Heat-bath dynamics of the 4-state Potts chain

Each site of an infinite chain has one of the colours a, b, c, d. A configuration's weight has a factor 4 for each pair of equal neighbours and 2 for each a. At rate 1 each site is redrawn given all the others. Bound the generator's gap Δ in equilibrium.

All bounds are rounded outwards (lower ones down, upper ones up). The percentage width comes from the printed bounds, as does the percentage after “at least”, which is rounded down.

Minus the generator is H = Σhᵢ, with projectors hᵢ = 1 − (conditional average over site i). In each context, with a dot for that site, the odds of a:b:c:d are
32:1:1:1 in a·a
8:4:1:1 in a·b b·a
8:1:4:1 in a·c c·a
8:1:1:4 in a·d d·a
2:16:1:1 in b·b
2:4:4:1 in b·c c·b
2:4:1:4 in b·d d·b
2:1:16:1 in c·c
2:1:4:4 in c·d d·c
2:1:1:16 in d·d

Path coupling gives Δ ≥ κ if a one-site difference between two copies always heals faster, by κ, than it spreads. The difference heals at rate 1, and spreads at the total variation by which it shifts a neighbour's law. When the site beyond is a, b, c, d, that is:
difference | either side | worst total
a/b | 12/35, 18/35, 30/77, 30/77 | 36/35
a/c | 12/35, 30/77, 18/35, 30/77 | 36/35
a/d | 12/35, 30/77, 30/77, 18/35 | 36/35
b/c | 3/14, 24/55, 24/55, 3/11 | 48/55
b/d | 3/14, 24/55, 3/11, 24/55 | 48/55
c/d | 3/14, 3/11, 24/55, 24/55 | 48/55
So κ = 1 − 36/35 = −1/35, which fails.

H² is H plus anticommutators, and only nearby ones can be negative. They obey {hᵢ,hⱼ} ≥ −c(hᵢ + hⱼ), with c the largest canonical correlation below 1 between the two sites, given the rest. The leading cases, one for each nonzero value:
context | joint weights | c²
a··a | [[256,8,8,8], [8,4,1,1], [8,1,4,1], [8,1,1,4]] | (196x − 9)²(1225x − 144) = 0, x = 0.1176
a··b | [[64,32,8,8], [2,16,1,1], [2,4,4,1], [2,4,1,4]] | (154x − 9)(53900x² − 12429x + 648) = 0, x = 0.1509
b··b | [[16,8,2,2], [8,64,4,4], [2,4,4,1], [2,4,1,4]] | (121x − 9)(148225x² − 52614x + 3969) = 0, x = 0.2462
b··c | [[16,2,8,2], [8,16,16,4], [2,1,16,1], [2,1,4,4]] | 0.1776
So c ≤ 0.497: H² ≥ (1 − 2c)H gives Δ ≥ 0.006.

The transfer matrix on a, b, c, d is [[8,1,1,1], [2,4,1,1], [2,1,4,1], [2,1,1,4]]. From (x − 3)²(x² − 14x + 42) = 0 its top eigenvalue is 7 + √7, with left vector (1, 0.2743, 0.2743, 0.2743) and right (1, 0.5486, 0.5486, 0.5486). Unrounded, these give P(aa) = 0.571, P(ab) = 0.039, P(ac) = 0.039, P(ad) = 0.039, P(ba) = 0.039, P(bb) = 0.043, P(bc) = 0.011, P(bd) = 0.011, P(ca) = 0.039, P(cb) = 0.011, P(cc) = 0.043, P(cd) = 0.011, P(da) = 0.039, P(db) = 0.011, P(dc) = 0.011, P(dd) = 0.043.

Upper bounds. A test function Σₓe^(ikx)uₓ gives Δ ≤ f/S, its Dirichlet form over its variance, per site. Below, [w] is 1 where the string w occurs and 0 elsewhere. For u = [aa] at k = 0, f sums probability × rate × |change|² over one direction of each move that contributes: a(b→a)a 0.0148 × 32/35 × 4; a(b→a)b 0.0162 × 4/7 × 1; a(b→a)c 0.00406 × 4/7 × 1; a(b→a)d 0.00406 × 4/7 × 1; a(c→a)a 0.0148 × 32/35 × 4; a(c→a)b 0.00406 × 4/7 × 1; a(c→a)c 0.0162 × 4/7 × 1; a(c→a)d 0.00406 × 4/7 × 1; a(d→a)a 0.0148 × 32/35 × 4; a(d→a)b 0.00406 × 4/7 × 1; a(d→a)c 0.00406 × 4/7 × 1; a(d→a)d 0.0162 × 4/7 × 1; b(b→a)a 0.0162 × 4/7 × 1; b(c→a)a 0.00406 × 4/7 × 1; b(d→a)a 0.00406 × 4/7 × 1; c(b→a)a 0.00406 × 4/7 × 1; c(c→a)a 0.0162 × 4/7 × 1; c(d→a)a 0.00406 × 4/7 × 1; d(b→a)a 0.00406 × 4/7 × 1; d(c→a)a 0.00406 × 4/7 × 1; d(d→a)a 0.0162 × 4/7 × 1. S is the Fourier sum of the covariances at all distances, and both come from unrounded values. The best few distinct bounds from each length of string, with k the best multiple of π/2 or π/3 for each u:
u | mean | covariance at distance 0, 1, … | k | S | f | Δ ≤
[a] | 0.689 | 0.214, 0.0967, 0.0437 | 0 | 0.567 | 0.141 | 0.249
[b] | 0.104 | 0.0929, 0.0322, 0.0115 | 0 | 0.1945 | 0.07174 | 0.369
[a] − [b] | 0.585 | 0.450, 0.193, 0.0843 | 0 | 1.14 | 0.307 | 0.270
[b] − [c] | 0 | 0.207, 0.0645, 0.0201 | 0 | 0.3945 | 0.1682 | 0.427
[aa] | 0.571 | 0.245, 0.147, 0.0665 | 0 | 0.782 | 0.246 | 0.315
[bb] | 0.0430 | 0.0411, 0.0160, 0.00554 | 0 | 0.09057 | 0.04882 | 0.540
Optimizing u on 2, 3, 4 sites (12, 48, 192 parameters, 0.2 s) gives Δ ≤ 0.249, 0.247, 0.247 at k = 0.

Lower bounds. Let εₘ be the least nonzero level of m consecutive terms with the worst fixed boundary. Terms more than 1 apart commute, so their products are ≥ 0, and ‖h‖ ≤ 1. Squaring the block and adding its translates, as Knabe did, then gives Δ ≥ (mεₘ − 1)/(m − 1). Gosset and Mozgunov's weights j(m + 1 − j) on the terms give (25/21)(ε₄ − 1/5) at m = 4. A semidefinite program also finds a γ for which H² − γH splits into positive m-term pieces and positive distant products, so Δ ≥ γ.
m | largest matrix | εₘ ≥ | that boundary | Knabe | Gosset–Mozgunov | unknowns in the program | γ | seconds
2 | 16 | 0.5038 | b…b | 0.0076 | 0.0076 | 96 | 0.181 | 0.09
3 | 64 | 0.3669 | b…b | 0.0503 | 0.0929 | 1920 | 0.225 | 3
4 | 256 | 0.3183 | b…b | 0.0910 | 0.140 | – | not run | 0.5

So 0.225 ≤ Δ ≤ 0.247, a width of 8.9% of the upper bound. The level ε₄ exceeds Δ by at least 28%.